Mean-field theory and entanglement in the transverse-field Ising model on a graph of five sites and five bonds

Each site has a spin ½ with Pauli matrices X, Y, Z, and a string is a product of these. Is the lowest energy of a product of single-site states also a lower bound on the lowest eigenvalue E₀?
  (a) H = 2Z₁Z₂ + 2Z₂Z₃ + Z₂Z₄ + Z₂Z₅ + Z₄Z₅ − 2X₁ − 2X₂ − 2X₃ − 2X₄ − 2X₅
  (b) H = 2Z₁Z₂ + 2Z₂Z₃ + Z₂Z₄ + Z₂Z₅ + 2Z₄Z₅ − X₁ − 5X₂ − X₃ − 5X₄ − 5X₅

Bounds are rounded outwards (lower ones down, upper ones up). Percentages come from the rounded numbers as printed.

(a) Such a product, with Bloch vectors (xᵢ, yᵢ, zᵢ), has the energy E = 2z₁z₂ + 2z₂z₃ + z₂z₄ + z₂z₅ + z₄z₅ − 2x₁ − 2x₂ − 2x₃ − 2x₄ − 2x₅. Each vector has length at most 1, so with one Lagrange multiplier for each site,
  L = 3(x₁² + z₁²) + 4(x₂² + z₂²) + 3(x₃² + z₃²) + (5/2)(x₄² + z₄²) + (5/2)(x₅² + z₅²) ≤ 15,
and completing the squares gives
  2E + L + 103/15 = (2x₂ − 1)² + (1/3)(3x₁ − 2)² + (1/3)(3x₃ − 2)² + (1/3)(3z₁ + 2z₂)² + (1/3)(2z₂ + 3z₃)² + (1/10)(5x₄ − 4)² + (1/10)(5x₅ − 4)² + (1/12)(4z₂ + 3z₄ + 3z₅)² + (1/28)(7z₄ + z₅)² + (12/7)z₅².
So every product of single-site states, and every mixture of them, has E ≥ −(15 + 103/15)/2 = −164/15 ≥ −10.9334.

Now allow entanglement, and start from the state with X₁ = X₂ = X₃ = X₄ = X₅ = 1. With c = cos θ and s = sin θ, U = exp(iθG/2) has U†PU = cP + i·sPG if P anticommutes with G. Apply U in turn for
  G = Z₂Y₃, c₁ = 15/17, s₁ = −8/17
  G = Y₁Z₂, c₂ = 15/17, s₂ = −8/17
  G = Z₂Y₅, c₃ = 24/25, s₃ = −7/25
  G = Z₄Y₅, c₄ = 24/25, s₄ = −7/25
Only products of the fixed strings have nonzero means in the starting state, so ⟨Z₁Z₂⟩ = s₂ = −8/17, ⟨Z₂Z₃⟩ = s₁ = −8/17, ⟨Z₂Z₄⟩ = 0, ⟨Z₂Z₅⟩ = s₃c₄ = −168/625, ⟨Z₄Z₅⟩ = c₃s₄ = −168/625, ⟨X₁⟩ = c₂ = 15/17, ⟨X₂⟩ = c₁c₂c₃ = 216/289, ⟨X₃⟩ = c₁ = 15/17, ⟨X₄⟩ = c₄ = 24/25, ⟨X₅⟩ = c₃c₄ = 576/625. This gives ⟨H⟩ = 2·(−8/17) + 2·(−8/17) − 168/625 − 168/625 − 2·(15/17) − 2·(216/289) − 2·(15/17) − 2·(24/25) − 2·(576/625) ≤ −11.2073. That is 2.5% deeper than the bound on products. So mean-field theory gives no lower bound, and every ground state is entangled.

On any set of mutually anticommuting strings P, Σ⟨P⟩² ≤ 1, because the operator Σ⟨P⟩P has the mean Σ⟨P⟩² and squares to that same number. These inequalities can be added with weights. The weighted sets
  7 × {Z₁Z₂, X₁}
  3 × {Z₁Z₂, X₂}
  3 × {Z₂Z₃, X₂}
  7 × {Z₂Z₃, X₃}
  1 × {Z₂Z₄, X₂}
  4 × {Z₂Z₄, X₄}
  5 × {Z₂Z₅, X₅}
  3 × {Z₄Z₅, X₄}
  2 × {Z₄Z₅, X₅}
add up to 10⟨Z₁Z₂⟩² + 10⟨Z₂Z₃⟩² + 5⟨Z₂Z₄⟩² + 5⟨Z₂Z₅⟩² + 5⟨Z₄Z₅⟩² + 7⟨X₁⟩² + 7⟨X₂⟩² + 7⟨X₃⟩² + 7⟨X₄⟩² + 7⟨X₅⟩² ≤ 35. By Cauchy–Schwarz, with each squared coupling divided by its coefficient in that sum,
  ⟨H⟩² ≤ 35·(4/10 + 4/10 + 1/5 + 1/5 + 1/5 + 4/7 + 4/7 + 4/7 + 4/7 + 4/7) = 149,
so all states have ⟨H⟩ ≥ −√149 ≥ −12.2066.

Hence −12.2066 ≤ E₀ ≤ −11.2073, a gap of 8.9% of the trial energy's depth below the spectrum's mean (at 0). Numerically (uncertified) E₀ ≈ −11.3095, so the lower bound has 90% of the slack.

(b) Here E = 2z₁z₂ + 2z₂z₃ + z₂z₄ + z₂z₅ + 2z₄z₅ − x₁ − 5x₂ − x₃ − 5x₄ − 5x₅. With
  L = (3/2)(x₁² + z₁²) + 6(x₂² + z₂²) + (3/2)(x₃² + z₃²) + (11/2)(x₄² + z₄²) + (11/2)(x₅² + z₅²) ≤ 20,
we have
  2E + L + 321/22 = (1/6)(3x₁ − 2)² + (1/6)(3x₃ − 2)² + (1/6)(3z₁ + 4z₂)² + (1/6)(4z₂ + 3z₃)² + (1/6)(6x₂ − 5)² + (1/22)(11x₄ − 10)² + (1/22)(11x₅ − 10)² + (1/6)(2z₂ + 3z₄ + 3z₅)² + (1/16)(8z₄ + z₅)² + (63/16)z₅².
So every product of single-site states has E ≥ −(20 + 321/22)/2 = −761/44 ≥ −17.2955.

Now allow entanglement, and take these blocks side by side (unnormalized, with Z = 1 on ↑):
  |↑↑↑⟩ + |↑↑↓⟩ + 2|↑↓↑⟩ + |↑↓↓⟩ + |↓↑↑⟩ + 2|↓↑↓⟩ + |↓↓↑⟩ + |↓↓↓⟩ on sites 1, 2 and 3, with ⟨X₁⟩ = ⟨X₂⟩ = ⟨X₃⟩ = 6/7, ⟨Z₂⟩ = 0, ⟨Z₁Z₂⟩ = ⟨Z₂Z₃⟩ = −3/7
  4|↑↑⟩ + 5|↑↓⟩ + 5|↓↑⟩ + 4|↓↓⟩ on sites 4 and 5, with ⟨X₄⟩ = ⟨X₅⟩ = 40/41, ⟨Z₄⟩ = ⟨Z₅⟩ = 0, ⟨Z₄Z₅⟩ = −9/41
A term's mean is the product of its parts' means in the blocks. This gives ⟨H⟩ = 2·(−3/7) + 2·(−3/7) + 2·(−9/41) − 6/7 − 5·(6/7) − 6/7 − 5·(40/41) − 5·(40/41) = −5140/287 ≤ −17.9094. That is 3.5% deeper than the bound on products, so the ground state is entangled.

The weighted sets
  1 × {Z₁Z₂, X₁}
  2 × {Z₁Z₂, X₂}
  2 × {Z₂Z₃, X₂}
  1 × {Z₂Z₃, X₃}
  2 × {Z₂Z₄, X₄}
  2 × {Z₂Z₅, X₅}
  2 × {Z₄Z₅, X₄}
  2 × {Z₄Z₅, X₅}
add up to 3⟨Z₁Z₂⟩² + 3⟨Z₂Z₃⟩² + 2⟨Z₂Z₄⟩² + 2⟨Z₂Z₅⟩² + 4⟨Z₄Z₅⟩² + ⟨X₁⟩² + 4⟨X₂⟩² + ⟨X₃⟩² + 4⟨X₄⟩² + 4⟨X₅⟩² ≤ 14. By Cauchy–Schwarz,
  ⟨H⟩² ≤ 14·(4/3 + 4/3 + 1/2 + 1/2 + 4/4 + 1 + 25/4 + 1 + 25/4 + 25/4) = 2135/6,
so all states have ⟨H⟩ ≥ −18.8636.

Hence −18.8636 ≤ E₀ ≤ −17.9094, a gap of 5.3% of the trial energy's depth below the spectrum's mean (at 0). Numerically E₀ ≈ −18.0053, so the lower bound has 90% of the slack.